Which operators carry a lower bound: 10 electrons in 7 orbitals of CoF(CO)₂

CoF(CO)₂, trigonal planar at the metal. Bond lengths in Å: C3–O4, C5–O6 1.15. We keep 10 electrons in 7 delocalized RHF/def2-SVP orbitals, named by their main parts, and freeze the other 54. Filled in the mean field: 1 = sp(O4), 2 = π(C3–O4) + π(C5–O6) − d(Co), 3 = π(C3–O4) − π(C5–O6), 4 = d(Co), 5 = d′(Co). Empty: 6 = π*(C3–O4) − π*(C5–O6), 7 = π*(C3–O4) + π*(C5–O6).

Let a_p and b_p remove an up and a down electron from orbital p, and E_pq = a_p†a_q + b_p†b_q. Then H = Σ h_pq E_pq + ½ Σ (pq|rs) (E_pq E_rs − δ_qr E_ps) is defined by these rounded integrals, with h_pq = h_qp and (pq|rs) = (qp|rs) = (rs|pq). Any others are set to zero. That can drop small repulsion integrals, apart from their mean field, which we add to h. With that and the rounding, this H is only a model of the active space. Energies are in millihartree.
h11 = −3866, h22 = −3115, h33 = −3053, h44 = −3940, h55 = −3915, h66 = −2625, h77 = −2738, h12 = −2, h14 = 6, h15 = 6, h17 = −5, h23 = −463, h24 = 234, h25 = −2, h26 = 156, h27 = 172, h34 = −167, h35 = 8, h36 = 89, h37 = 166, h45 = −2, h46 = 117, h47 = −330, h56 = −9, h57 = 24, h67 = −314
(11|11) = 896, (11|22) = 342, (11|33) = 365, (11|44) = 195, (11|55) = 162, (11|66) = 291, (11|77) = 278, (22|22) = 350, (22|33) = 362, (22|44) = 264, (22|55) = 237, (22|66) = 328, (22|77) = 319, (33|33) = 379, (33|44) = 227, (33|55) = 197, (33|66) = 331, (33|77) = 317, (44|44) = 722, (44|55) = 722, (44|66) = 272, (44|77) = 327, (55|55) = 873, (55|66) = 252, (55|77) = 310, (66|66) = 368, (66|77) = 355, (77|77) = 354
(12|12) = 28, (13|13) = 33, (14|14) = 6, (16|16) = 20, (17|17) = 18, (23|23) = 239, (24|24) = 59, (25|25) = 2, (26|26) = 67, (27|27) = 63, (34|34) = 29, (36|36) = 73, (37|37) = 63, (45|45) = 32, (46|46) = 16, (47|47) = 63, (57|57) = 4, (67|67) = 193
(11|12) = 2, (11|17) = 5, (11|23) = 247, (11|24) = 67, (11|25) = −4, (11|26) = −89, (11|27) = −79, (11|34) = 90, (11|35) = −4, (11|36) = −92, (11|37) = −95, (11|46) = −64, (11|47) = −47, (11|56) = 4, (11|57) = 3, (11|67) = 167, (22|24) = 36, (22|25) = −2, (22|27) = −31, (22|36) = −37, (22|47) = −21, (33|24) = 54, (33|25) = −3, (33|27) = −40, (33|36) = −50, (33|47) = −37, (33|57) = 2, (44|14) = −2, (44|15) = −2, (44|24) = −136, (44|25) = 4, (44|27) = −13, (44|36) = 28, (44|47) = 157, (44|57) = −10, (55|14) = −2, (55|15) = −2, (55|24) = −147, (55|25) = 6, (55|27) = −5, (55|36) = 39, (55|47) = 166, (55|57) = −13, (66|24) = 12, (66|27) = 23, (66|36) = 20, (66|47) = −16, (77|24) = −7, (77|27) = 20, (77|36) = 23, (77|47) = 6
(12|13) = 31, (12|14) = 13, (12|16) = −23, (12|17) = −21, (13|14) = 14, (13|16) = −24, (13|17) = −23, (14|16) = −10, (14|17) = −10, (16|17) = 19, (16|67) = −2, (23|26) = −45, (23|34) = 79, (23|35) = −3, (23|37) = −52, (23|46) = −57, (23|56) = 4, (23|67) = 183, (24|25) = −2, (24|27) = −22, (24|36) = −37, (24|47) = −55, (24|57) = 3, (25|36) = 2, (25|45) = −8, (25|47) = 2, (25|57) = −3, (26|34) = −28, (26|35) = 2, (26|37) = 64, (26|46) = 12, (26|67) = 15, (27|36) = 65, (27|47) = 5, (34|37) = −29, (34|46) = −18, (34|67) = 49, (35|37) = 2, (35|67) = −2, (36|47) = 21, (37|46) = 14, (37|67) = 6, (45|57) = 11, (46|67) = −46, (47|57) = −4, (56|67) = 4

E₀ is the lowest energy of this finite-basis H for 10 electrons with total spin 0. ⟨H⟩ is linear in the moments γ_pq = ⟨E_pq⟩ and Γ(pq|rs) = ⟨E_pq E_rs⟩ − δ_qr γ_ps, the spin-free one- and two-electron reduced density matrices (RDMs). As H is real, we can take the state to be real, with γ_pq = γ_qp and Γ(pq|rs) = Γ(rs|pq) = Γ(qp|sr). Minimizing ⟨H⟩ over all values of the moments that meet a chosen set of necessary conditions is a semidefinite program, and gives a lower bound (the variational 2-RDM method, or bootstrap).

Our operators are the excitations E_pq, the triplet excitations M_pq = √6 b_p†a_q, the singlet pairs S_pq = b_q a_p + b_p a_q, the triplet pairs T_pq = √6 a_q a_p, the hole pairs S† and T†, and c_p = √2 a_p and c†. The square roots only clear fractions. Averaging a state over all directions of its spin leaves γ and Γ unchanged, so we always do so, for trial states too. Then γ and Γ determine the averages of our operators' products. Normal ordering gives
⟨M_pq†M_rs⟩ = 3δ_pr γ_qs − Γ(qp|rs) − 2Γ(qs|rp)
⟨T_pq†T_rs⟩ = Γ(pr|qs) − Γ(ps|qr)
For holes, add 2δ_pq w_rs + 2δ_rs w_pq − δ_ps w_rq − δ_rq w_ps to each Γ(pq|rs), where w = δ − γ.

The N-representability conditions that we impose are:
- Sum rules, two for the number of electrons and one for the total spin: R = Σ γ_pp − 10, R_pq = Σ_r Γ(pq|rr) − 9γ_pq and V_pq = Σ_r Γ(pr|rq) + 3γ_pq are zero.
- Box bounds: 0 ≤ γ_pp ≤ 2, 0 ≤ Γ(pp|qq) ≤ 4, and any other γ is within ±1 and Γ within ±2.
- ⟨A†A⟩ ≥ 0 for each single operator A above.
- The square O†O has ⟨O†O⟩ ≥ 0 for every real combination O of the operators in a chosen basis, so that their moment matrix ⟨A†B⟩ is positive semidefinite. It has a block for each type of operator, and the constant 1 counts as type E. Complete blocks give the P (S, T), Q (S†, T†) and G (E, M) conditions.

This H is small enough to diagonalize, so we do that first. To make a trial state, we take the main kets of the exact lowest state, and optimize and round their amplitudes. This trial state, which we don't normalize, gives an upper bound. In its kets, pq creates the singlet pair a_p†b_q† + a_q†b_p†, and pp creates a_p†b_p†.
ψ = 500|11 22 33 44 55⟩ − 36|11 22 44 55 66⟩ + 32|11 23 44 55 67⟩ − 32|11 33 44 55 66⟩ − 30|11 22 44 55 77⟩ − 29|11 33 44 55 77⟩ − 25|11 22 33 55 77⟩ + 16|11 27 33 44 55⟩ + 14|11 22 36 44 55⟩ + 7|11 22 34 55 67⟩ + 7|11 24 33 55 66⟩ + 7|11 44 55 66 77⟩ + 5|11 24 33 55 77⟩ − 4|22 33 44 55 66⟩ − 4|22 33 44 55 67⟩ − 4|22 33 44 55 77⟩ − 3|11 22 33 55 66⟩ − 3|11 22 36 47 55⟩ + 3|11 22 55 66 77⟩ − 2|11 24 55 66 77⟩ + |11 23 46 55 77⟩
Its energy is U ≈ −21160.995, and its correlation energy, counted from its first ket, is 39. The orbitals hold 2.00, 1.97, 1.96, 1.99, 2.00, 0.04 and 0.04 electrons. By the gap we mean U minus the lower bound, and by a gain or loss a rise or fall of the lower bound. We also use E₀ to judge our progress and decide when to stop.

We start with all 211 operators in the basis. The bound is then −21162.070, and the gap is 1.075. Adding the T1 and T2 conditions as well, ⟨O†O + OO†⟩ ≥ 0 for every cubic O, would leave 0.233. The question is which of our operators the bound needs, if we let the gap grow to a limit of about 4.1. Choices are made before rounding, and ties or very near ties are broken arbitrarily. Gains, losses and computed bounds follow from the rounded gaps, so a very small gain or loss shows as zero. Moments, matrix entries, weights and other diagnostics are each rounded from unrounded values, so they can disagree in the last digits, or show as zero when small. Numbers are computed in floating point unless they are called proved. Proved bounds are rounded outwards, and the windows between them come from the printed numbers, as do percentages. By the minimizer we mean the optimal moments, taken near their analytic centre if they aren't unique.

Leaving aside the smallest blocks:
block | operators | gap without it | gap with no other block
E | 50 | 4.69 | 83.0
M | 49 | 1.352 | 3701
S | 28 | 1.401 | 10731
S† | 28 | 13.80 | 7614
T | 21 | 1.075 | 20952
T† | 21 | 2.411 | 19373

The dual solution is a certificate: it writes ⟨H⟩ as the bound plus nonnegative terms, such as weighted squares. A term's slack is its value in ψ, so the slacks add up to the gap and show where the bound, or ψ, falls short. In a tight certificate, an operator's square can therefore have a large weight only if the operator nearly annihilates ψ. A certificate's split into squares isn't unique, so squares that we quote in different places can come from different splits.

These are some of the certificate's main squares:
weight | operator | slack
212 | S23† − 0.27 S37† + 0.27 S34† − 0.24 S26† + … | 0.03
116 | S67 + 0.13 S23 − 0.07 S46 + 0.04 S34 + … | 0.04
73 | E36 + 0.92 E27 − 0.3 E22 + 1.79 + … | 0.05
69 | T26† + 0.94 T37† + 0.15 T46† − 0.06 T23† + … | 0.01
38 | S77 + 0.76 S66 + 0.12 S33 + 0.11 S22 + … | 0.09
Since S37† puts an electron into the nearly full orbital 3, it nearly annihilates ψ, and its square averages to only 0.019 there.
To see why S67 and S23 go together, note that S67|11 23 44 55 67⟩ = −2 S23|11 22 33 44 55⟩. These kets have amplitudes 32 and 500 in ψ, so they cancel in S67 + 0.13 S23. Its square averages to 0.0027 in ψ, against 0.034 for S67 alone.
Since E36 puts an electron into the nearly full orbital 3, it nearly annihilates ψ, and its square averages to only 0.023 there.

Losses from leaving out sum rules instead: the R_pp → 0.000; the other R_pq → 0.000; the spin rules → 0.042; all but R → 0.295.

We first remove the whole of blocks T, c and c†, which leaves a gap of 1.075. We then try removing each operator in turn, and drop E12, E13, E14, E15, E21, E25, E31, E35, E41, E45, E51, E52, E55, E56, M11, M12, M13, M14, M15, M21, M25, M31, M35, M41, M45, M51, M52, M53, M65, S12, S13, S14, S15, S16, S17, S25, S26, S27, S35, S37, S55, S56, S57, T15†, T23† and T35†, which add little. That leaves a gap of 1.095. From here we remove one operator at a time. Removing an operator is like adding an infinite ε to its diagonal entry in the moment matrix. As ε grows, the bound falls at the rate Z, the operator's diagonal entry in the certificate's Gram matrix. But Z shrinks as other operators take over, at first over the range r = −Z/(dZ/dε). So Zr is a rough guide to the loss. It is usually too low, and far too low if the others can't take over fully. One extra solve gives Z and r for every operator, from the interior-point solver's Hessian on the central path at a barrier weight of gap/200. The first time, we try every removal by solving again. After that we try the four with the least Zr, five at random, and those that lost least when last tried. We take the one that loses least, and the tables show it with a random sample of the others that we tried.

Next we remove these, with the gap after each: E54 → 1.096; M61 → 1.098; M71 → 1.098; M16 → 1.098; M17 → 1.099; M42 → 1.101; E65 → 1.104; S47 → 1.106; M75 → 1.109; M34 → 1.112; M46 → 1.113; E44 → 1.119; E17 → 1.124; E61 → 1.127; M43 → 1.135; M54 → 1.137; E71 → 1.144; S36 → 1.152; M55 → 1.159; E57 → 1.169; M76 → 1.177.

With 109 operators left, the gap is 1.177. We try 11 removals, and show 9.
operator | Z | r | Zr | loss
E36 | 86 | 0.0067 | 0.58 | 0.754
E42 | 4.3 | 0.0030 | 0.013 | 0.012
E53 | 4.7 | 0.0025 | 0.012 | 32.0
M32 | 3.0 | 0.0056 | 0.017 | 0.018
M63 | 0.14 | 0.27 | 0.038 | 0.042
S45 | 0.011 | 1.6 | 0.018 | 0.013
S15† | 36 | 0.00034 | 0.012 | 10.74
S66† | 1.1 | 1.1 | 1.2 | 5.50
T24† | 1.0 | 0.011 | 0.011 | 56.0
We remove E42.

Next we remove these, with the gap after each: S46 → 1.198; E75 → 1.210.

With 106 operators left, the gap is 1.210. We try 13 removals, and show 7.
operator | Z | r | Zr | loss
E43 | 6.6 | 0.0027 | 0.018 | 2.06
E53 | 4.6 | 0.0026 | 0.012 | 32.0
M32 | 2.9 | 0.0056 | 0.016 | 0.017
M73 | 0.13 | 0.33 | 0.043 | 0.039
S45 | 0.013 | 1.6 | 0.021 | 0.018
S15† | 37 | 0.00034 | 0.013 | 14.35
T56† | 13 | 0.0037 | 0.048 | 0.020
We remove M32.
The new minimizer has Γ(55|66) = 0.082 (0.076 in ψ) and Γ(25|63) = 0.0035 (0.0000 in ψ; coefficient 4 in ⟨H⟩, counting every term with this moment). For A = M56, B = M23, C = M32 and D = M73,
⟨A†A⟩ = 3γ66 − 2Γ(55|66) − Γ(56|65) = 0.0012
⟨A†B⟩ = −Γ(23|65) − 2Γ(25|63) = −0.0054, ⟨B†B⟩ = 3γ33 − 2Γ(22|33) − Γ(23|32) = 0.053
⟨A†C⟩ = −Γ(23|56) − 2Γ(26|53) = −0.0038, ⟨B†C⟩ = −3Γ(23|23) = −0.0495, ⟨C†C⟩ = 3γ22 − 2Γ(22|33) − Γ(23|32) = 0.061
⟨A†D⟩ = −2Γ(36|57) − Γ(37|56) = −0.01, ⟨B†D⟩ = −Γ(23|37) − 2Γ(27|33) = −0.19, ⟨C†D⟩ = −3Γ(23|73) = −0.01, ⟨D†D⟩ = 3γ33 − 2Γ(33|77) − Γ(37|73) = 5.83
So O = A + 0.6B + 0.6C + 0.02D has ⟨O†O⟩ = −0.0073, against 0.0038 in ψ.

Next we remove S45, which leaves a gap of 1.245.

With 104 operators left, the gap is 1.245. We try 15 removals, and show 9.
operator | Z | r | Zr | loss
E16 | 7.9 | 0.00093 | 0.007 | 0.335
E24 | 0.88 | 0.025 | 0.022 | 0.029
E53 | 4.4 | 0.0028 | 0.012 | 32.0
E66 | 2.8 | 0.013 | 0.036 | 0.056
M64 | 0.0089 | 2.2 | 0.020 | 0.022
S22 | 0.40 | 1.4 | 0.56 | 0.370
S24 | 0.041 | 1.6 | 0.066 | 0.089
S15† | 37 | 0.00036 | 0.013 | 14.47
T56† | 12 | 0.0044 | 0.053 | 0.021
We remove T56†.
The new minimizer has γ66 = 0.041 (0.038 in ψ). For A = T56†, B = T26†, C = T37† and D = T67†,
⟨A†A⟩ = 6 − 3γ55 − 3γ66 + Γ(55|66) − Γ(56|65) = 0
⟨A†B⟩ = −3γ25 + Γ(25|66) − Γ(26|65) = −0.0045, ⟨B†B⟩ = 6 − 3γ22 − 3γ66 + Γ(22|66) − Γ(26|62) = 0.0461
⟨A†C⟩ = Γ(35|76) − Γ(36|75) = 0.0023, ⟨B†C⟩ = Γ(23|67) − Γ(27|63) = −0.0501, ⟨C†C⟩ = 6 − 3γ33 − 3γ77 + Γ(33|77) − Γ(37|73) = 0.055
⟨A†D⟩ = 3γ57 + Γ(56|67) − Γ(57|66) = 0.057, ⟨B†D⟩ = 3γ27 + Γ(26|67) − Γ(27|66) = 0.18, ⟨C†D⟩ = −3γ36 + Γ(36|77) − Γ(37|76) = −0.14, ⟨D†D⟩ = 6 − 3γ66 − 3γ77 + Γ(66|77) − Γ(67|76) = 5.78
So O = A + 0.6B + 0.5C − 0.02D has ⟨O†O⟩ = −0.0043, against 0.0015 in ψ.

With 103 operators left, the gap is 1.266. We try 11 removals, and show 9.
operator | Z | r | Zr | loss
E24 | 0.91 | 0.025 | 0.023 | 0.029
E76 | 43 | 0.014 | 0.60 | 1.73
M23 | 0.52 | 0.13 | 0.068 | 7.99
M37 | 6.3 | 0.0055 | 0.035 | 0.027
M64 | 0.010 | 2.2 | 0.022 | 0.023
S11† | 305 | 0.010 | 3.1 | 571
S15† | 38 | 0.00036 | 0.014 | 15.94
T24† | 1.3 | 0.013 | 0.017 | 56.0
T34† | 1.0 | 0.011 | 0.011 | 8.02
We remove M64.

Next we remove M37, which leaves a gap of 1.294.

With 101 operators left, the gap is 1.294. We try 16 removals, and show 7.
operator | Z | r | Zr | loss
E16 | 7.9 | 0.0010 | 0.008 | 0.326
M22 | 6.1 | 0.0088 | 0.054 | 0.208
M36 | 1.5 | 0.014 | 0.021 | 0.021
M47 | 24 | 0.0026 | 0.062 | 0.045
M63 | 0.026 | 1.5 | 0.039 | 0.129
M66 | 7.2 | 0.013 | 0.094 | 28.15
T24† | 1.3 | 0.014 | 0.018 | 56.0
We remove M36.
The new minimizer has Γ(23|67) = −0.029 (−0.034 in ψ; coefficient 366 in ⟨H⟩) and Γ(33|66) = 0.042 (0.036 in ψ). For A = M36, B = M27, C = M63 and D = M72,
⟨A†A⟩ = 3γ66 − 2Γ(33|66) − Γ(36|63) = 0.056
⟨A†B⟩ = −2Γ(23|67) − Γ(27|63) = 0.0399, ⟨B†B⟩ = 3γ77 − 2Γ(22|77) − Γ(27|72) = 0.050
⟨A†C⟩ = −3Γ(36|36) = 0.442, ⟨B†C⟩ = −2Γ(26|37) − Γ(27|36) = 0.376, ⟨C†C⟩ = 3γ33 − 2Γ(33|66) − Γ(36|63) = 5.82
⟨A†D⟩ = −2Γ(26|37) − Γ(27|36) = 0.376, ⟨B†D⟩ = −3Γ(27|27) = 0.357, ⟨C†D⟩ = −2Γ(23|67) − Γ(27|63) = 0.04, ⟨D†D⟩ = 3γ22 − 2Γ(22|77) − Γ(27|72) = 5.83
So O = A + 0.8B − 0.12C − 0.1D has ⟨O†O⟩ = −0.016, against 0.0040 in ψ.

With 100 operators left, the gap is 1.315. We try 11 removals, and show 5.
operator | Z | r | Zr | loss
E16 | 8.0 | 0.0010 | 0.008 | 0.327
E24 | 0.90 | 0.026 | 0.023 | 0.036
M27 | 2.9 | 0.013 | 0.038 | 0.043
M47 | 23 | 0.0024 | 0.055 | 0.041
T24† | 1.2 | 0.013 | 0.016 | 56.0
We remove E24.

Next we remove these, with the gap after each: M27 → 1.393; M47 → 1.434; M62 → 1.469.

With 96 operators left, the gap is 1.469. We try 11 removals, and show 7.
operator | Z | r | Zr | loss
E16 | 8.1 | 0.0010 | 0.008 | 0.327
E66 | 2.9 | 0.016 | 0.046 | 0.071
M66 | 5.7 | 0.025 | 0.14 | 28.18
M67 | 0.27 | 0.087 | 0.023 | 0.183
M74 | 0.012 | 2.7 | 0.032 | 0.043
S15† | 35 | 0.00043 | 0.015 | 28.08
S22† | 59 | 0.060 | 3.5 | 153.2
We remove M74.
The new minimizer has Γ(45|74) = −0.026 (0.000 in ψ; coefficient 0 in ⟨H⟩). For A = M44, B = M57, C = M24 and D = M74,
⟨A†A⟩ = 3γ44 − 3Γ(44|44) = 0.00522
⟨A†B⟩ = −Γ(44|57) − 2Γ(45|74) = 0.00031, ⟨B†B⟩ = 3γ77 − 2Γ(55|77) − Γ(57|75) = 0.0027
⟨A†C⟩ = −3Γ(24|44) = 0.02006, ⟨B†C⟩ = −Γ(24|75) − 2Γ(25|74) = 0.0032, ⟨C†C⟩ = 3γ44 − 2Γ(22|44) − Γ(24|42) = 0.0968
⟨A†D⟩ = −3Γ(44|47) = 0.0369, ⟨B†D⟩ = −3Γ(47|57) = −0.085, ⟨C†D⟩ = −Γ(24|47) − 2Γ(27|44) = −0.188, ⟨D†D⟩ = 3γ44 − 2Γ(44|77) − Γ(47|74) = 5.87
So O = A − 0.4B − 0.23C − 0.02D has ⟨O†O⟩ = −0.00033, against 0.0013 in ψ.

Next we remove S11, which leaves a gap of 1.580.

With 94 operators left, the gap is 1.580. We try 13 removals, and show 8.
operator | Z | r | Zr | loss
E11 | 22 | 0.0024 | 0.053 | 0.103
E16 | 7.2 | 0.0012 | 0.009 | 0.360
E66 | 3.2 | 0.016 | 0.051 | 0.075
E72 | 1.6 | 1.1 | 1.8 | 2.49
M57 | 13 | 0.011 | 0.14 | 28.24
S15† | 34 | 0.00049 | 0.017 | 28.09
S57† | 55 | 0.014 | 0.77 | 46.4
T46† | 17 | 0.014 | 0.24 | 0.327
We remove E66.

Next we remove these, with the gap after each: M73 → 1.761; M63 → 1.786.

With 91 operators left, the gap is 1.786. We try 12 removals, and show 7.
operator | Z | r | Zr | loss
E33 | 1.1 | 0.047 | 0.052 | 0.081
E53 | 6.5 | 0.012 | 0.078 | 39.8
M67 | 0.28 | 0.11 | 0.031 | 0.230
S23 | 1.4 | 0.78 | 1.1 | 1.73
S33 | 0.37 | 2.0 | 0.74 | 1.53
S11† | 303 | 0.015 | 4.5 | 963
S15† | 38 | 0.00049 | 0.019 | 29.4
We remove E33. That makes S36† matter more: its loss rises from 101.5 to 386.

Next we remove M72, which leaves a gap of 1.992.

With 89 operators left, the gap is 1.992. We try 15 removals, and show 9.
operator | Z | r | Zr | loss
1 | 95 | 0.00081 | 0.077 | 1.37
E64 | 0.054 | 1.8 | 0.10 | 0.171
M33 | 3.8 | 0.024 | 0.091 | 0.913
M44 | 21 | 0.0060 | 0.13 | 0.136
M66 | 8.0 | 0.035 | 0.28 | 28.0
S44 | 0.14 | 2.1 | 0.29 | 0.572
S15† | 41 | 0.00051 | 0.021 | 29.4
S22† | 54 | 0.060 | 3.2 | 276.4
T67† | 0.017 | 4.1 | 0.070 | 0.199
We remove M44, which flips the spin in d(Co).
The new minimizer has this moment matrix. For A = M44 and B = M24,
⟨A†A⟩ = 3γ44 − 3Γ(44|44) = 0.0011
⟨A†B⟩ = −3Γ(24|44) = 0.020, ⟨B†B⟩ = 3γ44 − 2Γ(22|44) − Γ(24|42) = 0.10
So O = A − 0.2B has ⟨O†O⟩ = −0.0029, against 0.00083 in ψ.

Next we remove M24, which leaves a gap of 2.139.

With 87 operators left, the gap is 2.139. We try 12 removals, and show 7.
operator | Z | r | Zr | loss
1 | 97 | 0.00081 | 0.079 | 1.45
E27 | 103 | 0.026 | 2.7 | 2.38
E43 | 9.5 | 0.0034 | 0.032 | 3.41
E64 | 0.056 | 1.8 | 0.10 | 0.178
S24 | 0.062 | 1.5 | 0.093 | 0.141
S44 | 0.15 | 2.2 | 0.33 | 0.633
T25† | 28 | 0.063 | 1.8 | 36.6
We remove S24.

Next we remove these, with the gap after each: T67† → 2.429; M67 → 2.626; E22 → 2.908; E64 → 3.20; E34 → 3.52.

With 81 operators left, the gap is 3.52. We try 13 removals, and show 5.
operator | Z | r | Zr | loss
E16 | 10 | 0.0019 | 0.019 | 8.08
M22 | 4.0 | 0.044 | 0.18 | 0.35
S14† | 69 | 0.0010 | 0.069 | 42.9
S15† | 41 | 0.00091 | 0.037 | 32.6
T34† | 1.7 | 0.023 | 0.039 | 8.24
We remove M22.
The new minimizer has Γ(25|62) = −0.04 (0.00 in ψ; coefficient 0 in ⟨H⟩) and Γ(35|63) = −0.034 (0.000 in ψ; coefficient 0 in ⟨H⟩). For A = M56, B = M22 and C = M33,
⟨A†A⟩ = 3γ66 − 2Γ(55|66) − Γ(56|65) = 0.018
⟨A†B⟩ = −Γ(22|56) − 2Γ(25|62) = 0.022, ⟨B†B⟩ = 3γ22 − 3Γ(22|22) = 0.062
⟨A†C⟩ = −Γ(33|56) − 2Γ(35|63) = 0.015, ⟨B†C⟩ = −Γ(22|33) − 2Γ(23|32) = −0.048, ⟨C†C⟩ = 3γ33 − 3Γ(33|33) = 0.055
So O = A − 0.8B − 0.8C has ⟨O†O⟩ = −0.028, against 0.010 in ψ.

Every removal that we try now would take the gap past our limit, so we stop. A check of all the removals shows that the cheapest, of S34, would raise it to 4.44. We end with these 80 operators, for which the bound is −21164.87 and the gap is 3.87:
Complete blocks: S†
Block E: 1, E11, E16, E23, E26, E27, E32, E36, E37, E43, E46, E47, E53, E62, E63, E67, E72, E73, E74, E76, E77
Block M: M23, M26, M33, M56, M57, M66, M77
Block S: S22, S23, S33, S34, S44, S66, S67, S77
Block T†: all but T15†, T23†, T35†, T56† and T67†

Losses don't add. Two operators that can stand in for each other lose more together than the sum, and two that need each other lose less. We try a random 40 of the 1778 pairs that share an orbital or a block. These are the three that lose most relative to the sum, the two that lose least, and two more at random:
A | B | without A | without B | without both
E27 | E62 | 3.23 | 3.16 | 3.80
E47 | E74 | 0.72 | 2.12 | 2.58
S13† | T16† | 8.70 | 0.76 | 26.03
S17† | T17† | 34.8 | 8.57 | 67.2
S25† | T25† | 357 | 110.5 | 824
S27† | S67† | 396 | 89.1 | 500
S47† | T14† | 556 | 13.24 | 635

The sum-of-squares certificate for the conditions that we chose, rounded to rational numbers and verified in exact arithmetic, proves E₀ ≥ −21164.87. These are some of its main squares:
weight | operator | slack
202 | S23† − 0.36 S26† − 0.35 S37† + 0.29 S34† + … | 0.03
116 | E37 + 0.81 E26 + 0.26 E23 − 0.25 + … | 0.31
113 | E36 + 0.88 E27 + 0.21 E47 + 0.14 E63 + … | 0.35
77 | T27† + 0.92 T36† − 0.11 T47† + 0.09 T24† + … | 0.03
76 | T37† + 0.97 T26† + 0.21 T46† + 0.04 T34† + … | 0.03
46 | E76 + 0.99 E67 − 0.98 E46 − 1.13 + … | 0.71
Note that E36|11 22 44 55 66⟩ = E63|11 22 33 44 55⟩. These kets have amplitudes −36 and 500 in ψ, so they cancel in E36 + 0.072 E63. Its square averages to 0.013 in ψ, against 0.023 for E36 alone.

With the trial state, we have proved −21164.87 ≤ E₀ ≤ −21160.99, a window of 3.88, or 10% of ψ's correlation energy. Our earlier diagonalization gave E₀ ≈ −21161.23, so the lower bound is off by 3.64 and the upper by 0.24.